O(4) quantum rotors on the kagome lattice

Each site of the infinite kagome lattice (corner-sharing triangles) has a unit vector n with 4 components, whose squared angular momentum L² has levels l(l + 2). A site has 4 neighbours.
H = ½ Σ L_i² − 2 Σ_⟨ij⟩ n_i·n_j.
Bound the ground-state energy per site, e.

Bounds are rounded outwards (lower ones down, upper ones up). Gaps come from the printed bounds.

Write the coupling as −4n·γn, where the matrix γ has 1/4 on bonds. Then −1 ≤ γ ≤ 1, and dropping L² gives e ≥ −4. Next give each bond the share |γ_ij| of its ends' kinetic energy. Its ground state is rotation invariant, and there it is |γ_ij| times the pendulum L² − 8 cos θ, with cos θ = n_i·n_j, which is tridiagonal on the zonal harmonics C_l, since cos θ C_l = ((l + 2)C_(l+1) + l C_(l−1))/(2l + 2). Its off-diagonal entries are negative, so putting any positive numbers in place of the C_l bounds it by the least ratio of a row's value to its C_l. Successive ratios C_l/C_(l−1) = 0.417, 0.256, 0.171, 0.142, 1, 1, … give at least −3.337. The shares add up to ½ per site, so e ≥ −1.669.

Completing a square gives L_i² ≥ div F_i − F_i² for any tangent field F_i. For a matrix B = b(γ), let F_i be the part of (Bn)_i tangent to the sphere, and s = n_i·(Bn)_i. Then L_i² ≥ 3(B_ii − s) + s² − (Bn)_i², and s² − 3s ≥ −9/4. What is left of H is a quadratic form in unit vectors, which its extreme eigenvalue bounds, so
e ≥ (3/2) tr b − 9/8 − ½ max(b² + 8γ),
with the trace taken per site and the maximum over −1 ≤ γ ≤ 1. Closed walks give tr γ² = 4/4² = 1/4, tr γ³ = 4/4³ = 1/16, tr γ⁴ = 28/4⁴, tr γ⁵ = 60/4⁵ and tr γ⁶ = 264/4⁶, while tr γ = 0.
b = 2.5 − 1.6γ has tr b = 2.5 and b² + 8γ = 6.25 + 2.56γ² ≤ 8.81, so e ≥ −1.780.
b = 2.84 − 1.62γ − 0.74γ² has tr b = 2.655 and b² + 8γ = 8.0656 − 1.2016γ − 1.5788γ² + 2.3976γ³ + 0.5476γ⁴ ≤ 8.233, so e ≥ −1.259.
b = 2.85 − 1.46γ − 0.66γ² − 0.36γ³ has tr b = 2.6625 and b² + 8γ = 8.1225 − 0.322γ − 1.6304γ² − 0.1248γ³ + 1.4868γ⁴ + 0.4752γ⁵ + 0.1296γ⁶ ≤ 8.139, so e ≥ −1.201.
The spherical model's b = √(8 − 8γ) has tr b ≥ 2.6967 by Gauss quadrature, so e ≥ −1.080, which is the spin-wave energy less 9/8.

From above, independent rotors with |ψ|² = exp(κ cos θ) have ⟨cos θ⟩ = m(κ) = I₂(κ)/I₁(κ) and energy (3/8)κm − 4m². At κ = 4.3, m = 0.6789 and e ≤ −0.748. The bound from a Jastrow state, |ψ|² = exp(−0.44 × potential energy), is only −0.414. If |ψ|² is the distribution of the directions of correlated Gaussian vectors, the bound is only −0.660.

The table collects the lower bounds, by the degree of b. Gaps to −0.748 are relative to the best trial state's |e|, 0.748.
method | e ≥ | gap | seconds
single bonds | −1.669 | 123% | –
degree 1 | −1.780 | 138% | 0.003
degree 2 | −1.259 | 68% | 0.003
degree 3 | −1.201 | 61% | 0.004
degree 5 | −1.115 | 49% | 0.01
degree 8 | −1.089 | 46% | 0.04
square root | −1.080 | 44% | 0.04
So −1.080 ≤ e ≤ −0.748. Second-order perturbation theory gives −(2 × 4)/12 ≈ −0.667, above a trial state. Spin waves give −4 + 3/2 × 2.697 ≈ 0.05, above a trial state.

With the coupling scaled, and the better lower bound's gap relative to the size of the upper bound:
factor | e ≥ (bonds) | e ≥ (square root) | e ≤ | state | gap
1/8 | −0.0410 | −0.0147 | −0.0102 | Jastrow | 44%
1/4 | −0.1571 | −0.0613 | −0.0390 | Jastrow | 57%
1/2 | −0.551 | −0.265 | −0.148 | Gaussian | 79%
2 | −4.43 | −3.41 | −2.96 | product | 15%
4 | −10.68 | −9.04 | −8.47 | product | 6.7%
16 | −52.70 | −48.95 | −47.97 | product | 2.0%